Testing a bound from the variance for a hindered plane rotor

(a) A plane rotor has H = −d²/dθ² + V with V = −2 cos θ + (1/2) cos 2θ − cos 3θ, on 2π-periodic functions and in units of its rotational constant. E₀ is its lowest energy. The ground state has no node, so work among states even in θ. With c = cos θ ∈ [−1, 1], V = −4c³ + c² + c − 1/2. The state ψ = 1 + c has mean energy η and variance σ². Let C = η − σ², which is Temple's formula with the free problem's first spacing. Prove or refute the claim E₀ ≥ C.
(b) As in (a), with V = −2 cos θ + cos 2θ − cos 3θ (which becomes −4c³ + 2c² + c − 1).

Bounds are rounded outwards (lower ones down, upper ones up), and in the proof C is rounded towards E₀. Gaps and percentages come from the rounded numbers as printed.

(a) For ψ = 1 + c, (H + 1)ψ = −4c⁴ − 3c³ + 2c² + 5c/2 + 1/2. Averaging over the normalized measure, ⟨cⁿ⁺²⟩/⟨cⁿ⟩ = (n + 1)/(n + 2) and odd moments vanish, so ⟨c²⟩ = 1/2, ⟨c⁴⟩ = 3/8, ⟨c⁶⟩ = 5/16 and ⟨c⁸⟩ = 35/128. Then
  ‖ψ‖² = ⟨c² + 2c + 1⟩ = 1/2 + 1 = 3/2
  (ψ, (H + 1)ψ) = ⟨−4c⁵ − 7c⁴ − c³ + 9c²/2 + 3c + 1/2⟩ = −21/8 + 9/4 + 1/2 = 1/8
  ‖(H + 1)ψ‖² = ⟨16c⁸ + 24c⁷ − 7c⁶ − 32c⁵ − 15c⁴ + 7c³ + 33c²/4 + 5c/2 + 1/4⟩ = 35/8 − 35/16 − 45/8 + 33/8 + 1/4 = 15/16
so η = −1 + (1/8)/(3/2) = −11/12 and σ² = (15/16)/(3/2) − (1/12)² = 89/144. So C = −11/12 − (89/144) = −221/144 < −1.534. Temple's inequality would need a proof that the rest of the spectrum in this sector lies above −11/12 + 1 = 1/12.

For real W(θ), integrating ‖ψ′ + Wψ‖² by parts gives H = A†A + U, with A = d/dθ + W and U = V + W′ − W². As A†A ≥ 0, E₀ ≥ inf U, and a number lies under U if the difference can be written with no negative term. With W = ac² sin θ, U = a²c⁶ − a²c⁴ + (3a − 4)c³ + c² + (1 − 2a)c − 1/2, and inf U is largest near a = 1.18. For W = (4c²/3) sin θ,
  W′ = 4c³ − 8c/3 and W² = 16c⁴/9 − 16c⁶/9
  U = 16c⁶/9 − 16c⁴/9 + c² − 5c/3 − 1/2
  U + 3/2 = 16c⁶/9 − 16c⁴/9 + c² − 5c/3 + 1 = (c − 4/5)²[(16/9)c²(c + 4/5)² + (112/225)(c + 4/5)² + 5113/5625] + (6029/28125 − 5971c/28125) ≥ 0
so E₀ ≥ −3/2 = −1.5. That exceeds C, so the claim is true here.

Upper bound. The mean energy of any trial state is at least E₀. Take ψ = 1 + c, so that ψ′ = −sin θ. Averaging over the normalized measure, ⟨cⁿ⁺²⟩/⟨cⁿ⟩ = (n + 1)/(n + 2) and odd moments vanish, so ⟨c²⟩ = 1/2 and ⟨c⁴⟩ = 3/8. Then
  norm = ⟨c² + 2c + 1⟩ = 1/2 + 1 = 3/2
  kinetic = ⟨−c² + 1⟩ = −1/2 + 1 = 1/2
  potential = ⟨−4c⁵ − 7c⁴ − c³ + 5c²/2 − 1/2⟩ = −21/8 + 5/4 − 1/2 = −15/8
and E₀ ≤ (1/2 − 15/8)/(3/2) = −11/12 < −0.916.

A more flexible state does better. Take ψ = 1 + 4c/3 + 2c²/3, so that ψ′ = (−4c/3 − 4/3) sin θ. With ⟨c⁶⟩ = 5/16 as well,
  norm = ⟨4c⁴/9 + 16c³/9 + 28c²/9 + 8c/3 + 1⟩ = 1/6 + 14/9 + 1 = 49/18
  kinetic = ⟨−16c⁴/9 − 32c³/9 + 32c/9 + 16/9⟩ = −2/3 + 16/9 = 10/9
  potential = ⟨−16c⁷/9 − 20c⁶/3 − 92c⁵/9 − 6c⁴ + 8c³/9 + 19c²/9 − c/3 − 1/2⟩ = −25/12 − 9/4 + 19/18 − 1/2 = −34/9
and E₀ ≤ (10/9 − 34/9)/(49/18) = −48/49 < −0.979.

So −1.500 ≤ E₀ ≤ −0.979, a gap of 35% of the zero-point energy (1.48). Numerically (uncertified) E₀ ≈ −1.0201. On the same scale the lower bound misses it by 32%, and the upper bounds −0.916 and −0.979 by 7.0% and 2.8%. C ≈ −1.5347 lies below the numerical E₀ by 35% of that scale. The next level in this sector is near 1.39, against η ≈ −0.917.

(b) For ψ = 1 + c, (H + 1)ψ = −4c⁴ − 2c³ + 3c² + 2c. Averaging over the normalized measure, ⟨cⁿ⁺²⟩/⟨cⁿ⟩ = (n + 1)/(n + 2) and odd moments vanish, so ⟨c²⟩ = 1/2, ⟨c⁴⟩ = 3/8, ⟨c⁶⟩ = 5/16 and ⟨c⁸⟩ = 35/128. Then
  ‖ψ‖² = ⟨c² + 2c + 1⟩ = 1/2 + 1 = 3/2
  (ψ, (H + 1)ψ) = ⟨−4c⁵ − 6c⁴ + c³ + 5c² + 2c⟩ = −9/4 + 5/2 = 1/4
  ‖(H + 1)ψ‖² = ⟨16c⁸ + 16c⁷ − 20c⁶ − 28c⁵ + c⁴ + 12c³ + 4c²⟩ = 35/8 − 25/4 + 3/8 + 2 = 1/2
so η = −1 + (1/4)/(3/2) = −5/6 and σ² = (1/2)/(3/2) − (1/6)² = 11/36. So C = −5/6 − (11/36) = −41/36 < −1.138. Temple's inequality would need a proof that the rest of the spectrum in this sector lies above −5/6 + 1 = 1/6.

With W = (bc² + a) sin θ, U = b²c⁶ + (2ab − b²)c⁴ + (3b − 4)c³ + (a² − 2ab + 2)c² + (a − 2b + 1)c − a² − 1, and inf U is largest near a = 0.200 and b = 0.752. For W = (2c²/3 + 1/4) sin θ,
  W′ = 2c³ − 13c/12 and W² = −4c⁶/9 + c⁴/9 + 13c²/48 + 1/16
  U = 4c⁶/9 − c⁴/9 − 2c³ + 83c²/48 − c/12 − 17/16
  U + 13/12 = (1 − c)[(3/64)(c − 2/3)² + c²(1 − c)[(4/9)(c + 1)² + 7/9] + 229c²/576] ≥ 0
so E₀ ≥ −13/12 > −1.084. That exceeds C, so the claim is true here. From above, E₀ ≤ η.

So −1.084 ≤ E₀ ≤ −0.833, a gap of 22% of the zero-point energy (1.12). Numerically (uncertified) E₀ ≈ −0.8769. On the same scale the lower bound misses it by 18%, and the upper by 3.9%. C ≈ −1.1389 lies below the numerical E₀ by 23% of that scale. The next level in this sector is near 1.33, against η ≈ −0.833.